Local energies for Rydberg atoms with blockade on an open chain of six sites

The bonds ⟨ij⟩ are 1–2, 2–3, 3–4, 4–5, 5–6. Each atom is 0 or 1 (excited, at energy δ), and bonded atoms are never both excited. Each allowed flip has amplitude −g. Enclose the lowest eigenvalue E₀ for
  (a) g = 2 on sites 3, 4 and 3 elsewhere; δ = 2 on sites 1, 6 and 4 elsewhere
  (b) g = 1; δ = −2

Bounds are rounded outwards (lower ones down, upper ones up). Percentages come from the rounded numbers as printed.

(a) No off-diagonal element is positive, so by Perron–Frobenius some ground state is nonnegative and has every symmetry. Up to the site permutation (1 6)(2 5)(3 4), the amplitudes (with their weights) are ψ₁ on 000000 (1), ψ₂ on 100000 (2), ψ₃ on 010000 (2), ψ₄ on 001000 (2), ψ₅ on 101000 (2), ψ₆ on 100100 (2), ψ₇ on 100010 (2), ψ₈ on 100001 (1), ψ₉ on 010100 (2), ψ₁₀ on 010010 (1), ψ₁₁ on 101010 (2), ψ₁₂ on 101001 (2). The weight w counts the configurations that share an amplitude. H is symmetric for the squared norm Σ wψ², and ⟨H⟩ = Σ wψ(Hψ)/Σ wψ². On the amplitudes, H acts as
  (Hψ)₁ = −6ψ₂ − 6ψ₃ − 4ψ₄
  (Hψ)₂ = −3ψ₁ + 2ψ₂ − 2ψ₅ − 2ψ₆ − 3ψ₇ − 3ψ₈
  (Hψ)₃ = −3ψ₁ + 4ψ₃ − 3ψ₇ − 2ψ₉ − 3ψ₁₀
  (Hψ)₄ = −2ψ₁ + 4ψ₄ − 3ψ₅ − 3ψ₆ − 3ψ₉
  (Hψ)₅ = −2ψ₂ − 3ψ₄ + 6ψ₅ − 3ψ₁₁ − 3ψ₁₂
  (Hψ)₆ = −2ψ₂ − 3ψ₄ + 6ψ₆ − 3ψ₁₂
  (Hψ)₇ = −3ψ₂ − 3ψ₃ + 6ψ₇ − 2ψ₁₁
  (Hψ)₈ = −6ψ₂ + 4ψ₈ − 4ψ₁₂
  (Hψ)₉ = −2ψ₃ − 3ψ₄ + 8ψ₉ − 3ψ₁₁
  (Hψ)₁₀ = −6ψ₃ + 8ψ₁₀
  (Hψ)₁₁ = −3ψ₅ − 2ψ₇ − 3ψ₉ + 10ψ₁₁
  (Hψ)₁₂ = −3ψ₅ − 3ψ₆ − 2ψ₈ + 8ψ₁₂
The row sums are −16, −11, −7, −7, −5, −2, −2, −6, 0, 2, 2, 0, so E₀ ≥ −16 (Gershgorin).

For any positive ψ, the lowest level is a weighted average of the entry-by-entry ratios Hψ/ψ, as the overlap of ψ with that nonnegative ground state shows. So the least ratio is a lower bound (Barta), while ⟨H⟩ is an upper bound. ψ = (5, 3, 2, 2, 2, 1, 2, 2, 1, 1, 1, 1) gives Hψ = (−38, −27, −18, −14, −6, −9, −5, −14, −5, −4, −3, −5), with ratios −7.6, −9, −9, −7, −3, −9, −2.5, −7, −5, −4, −3, −5. The least gives E₀ ≥ −9, and ⟨H⟩ = (−190 − 162 − 72 − 56 − 24 − 18 − 20 − 28 − 10 − 4 − 6 − 10)/(25 + 18 + 8 + 8 + 8 + 2 + 8 + 4 + 2 + 1 + 2 + 2) = −75/11 ≤ −6.8181.

ψ = (20, 13, 8, 7, 5, 5, 5, 8, 3, 4, 2, 3) gives Hψ = (−154, −93, −61, −51, −32, −26, −37, −58, −19, −16, −14, −22), with ratios of about −7.7, −7.15, −7.625, −7.29, −6.4, −5.2, −7.4, −7.25, −6.33, −4, −7, −7.33. The least gives E₀ ≥ −77/10 = −7.7, and ⟨H⟩ = (−3080 − 2418 − 976 − 714 − 320 − 260 − 370 − 464 − 114 − 64 − 56 − 132)/(400 + 338 + 128 + 98 + 50 + 50 + 50 + 64 + 18 + 16 + 8 + 18) = −4484/619 ≤ −7.2439.

Hence −7.7 ≤ E₀ ≤ −7.2439, a gap of 6.3% of the trial energy's depth below the best unsymmetrized configuration (at 0). Numerically (uncertified) E₀ ≈ −7.2819, so the lower bound has 92% of the slack.

(b) Now
  (Hψ)₁ = −2ψ₂ − 2ψ₃ − 2ψ₄
  (Hψ)₂ = −ψ₁ − 2ψ₂ − ψ₅ − ψ₆ − ψ₇ − ψ₈
  (Hψ)₃ = −ψ₁ − 2ψ₃ − ψ₇ − ψ₉ − ψ₁₀
  (Hψ)₄ = −ψ₁ − 2ψ₄ − ψ₅ − ψ₆ − ψ₉
  (Hψ)₅ = −ψ₂ − ψ₄ − 4ψ₅ − ψ₁₁ − ψ₁₂
  (Hψ)₆ = −ψ₂ − ψ₄ − 4ψ₆ − ψ₁₂
  (Hψ)₇ = −ψ₂ − ψ₃ − 4ψ₇ − ψ₁₁
  (Hψ)₈ = −2ψ₂ − 4ψ₈ − 2ψ₁₂
  (Hψ)₉ = −ψ₃ − ψ₄ − 4ψ₉ − ψ₁₁
  (Hψ)₁₀ = −2ψ₃ − 4ψ₁₀
  (Hψ)₁₁ = −ψ₅ − ψ₇ − ψ₉ − 6ψ₁₁
  (Hψ)₁₂ = −ψ₅ − ψ₆ − ψ₈ − 6ψ₁₂
The row sums are −6, −7, −6, −6, −8, −7, −7, −8, −7, −6, −9, −9, so E₀ ≥ −9.

ψ = (2, 2, 2, 2, 3, 2, 2, 3, 2, 1, 4, 4) gives Hψ = (−12, −16, −11, −13, −24, −16, −16, −24, −16, −8, −31, −32), with ratios −6, −8, −5.5, −6.5, −8, −8, −8, −8, −8, −8, −7.75, −8. The least gives E₀ ≥ −8, and ⟨H⟩ = (−24 − 64 − 44 − 52 − 144 − 64 − 64 − 72 − 64 − 8 − 248 − 256)/(4 + 8 + 8 + 8 + 18 + 8 + 8 + 9 + 8 + 1 + 32 + 32) = −23/3 ≤ −7.6666.

ψ = (5, 9, 4, 6, 13, 9, 8, 15, 7, 3, 15, 20) gives Hψ = (−38, −68, −31, −46, −102, −71, −60, −118, −53, −20, −118, −157), with ratios of about −7.6, −7.56, −7.75, −7.67, −7.85, −7.89, −7.5, −7.87, −7.57, −6.67, −7.87, −7.85. The least gives E₀ ≥ −71/9 ≥ −7.8889, and ⟨H⟩ = (−190 − 1224 − 248 − 552 − 2652 − 1278 − 960 − 1770 − 742 − 60 − 3540 − 6280)/(25 + 162 + 32 + 72 + 338 + 162 + 128 + 225 + 98 + 9 + 450 + 800) ≤ −7.7952.

Hence −7.8889 ≤ E₀ ≤ −7.7952, a gap of 5.2% of the trial energy's depth below the best unsymmetrized configuration (at −6). Numerically E₀ ≈ −7.8023, so the lower bound has 92% of the slack.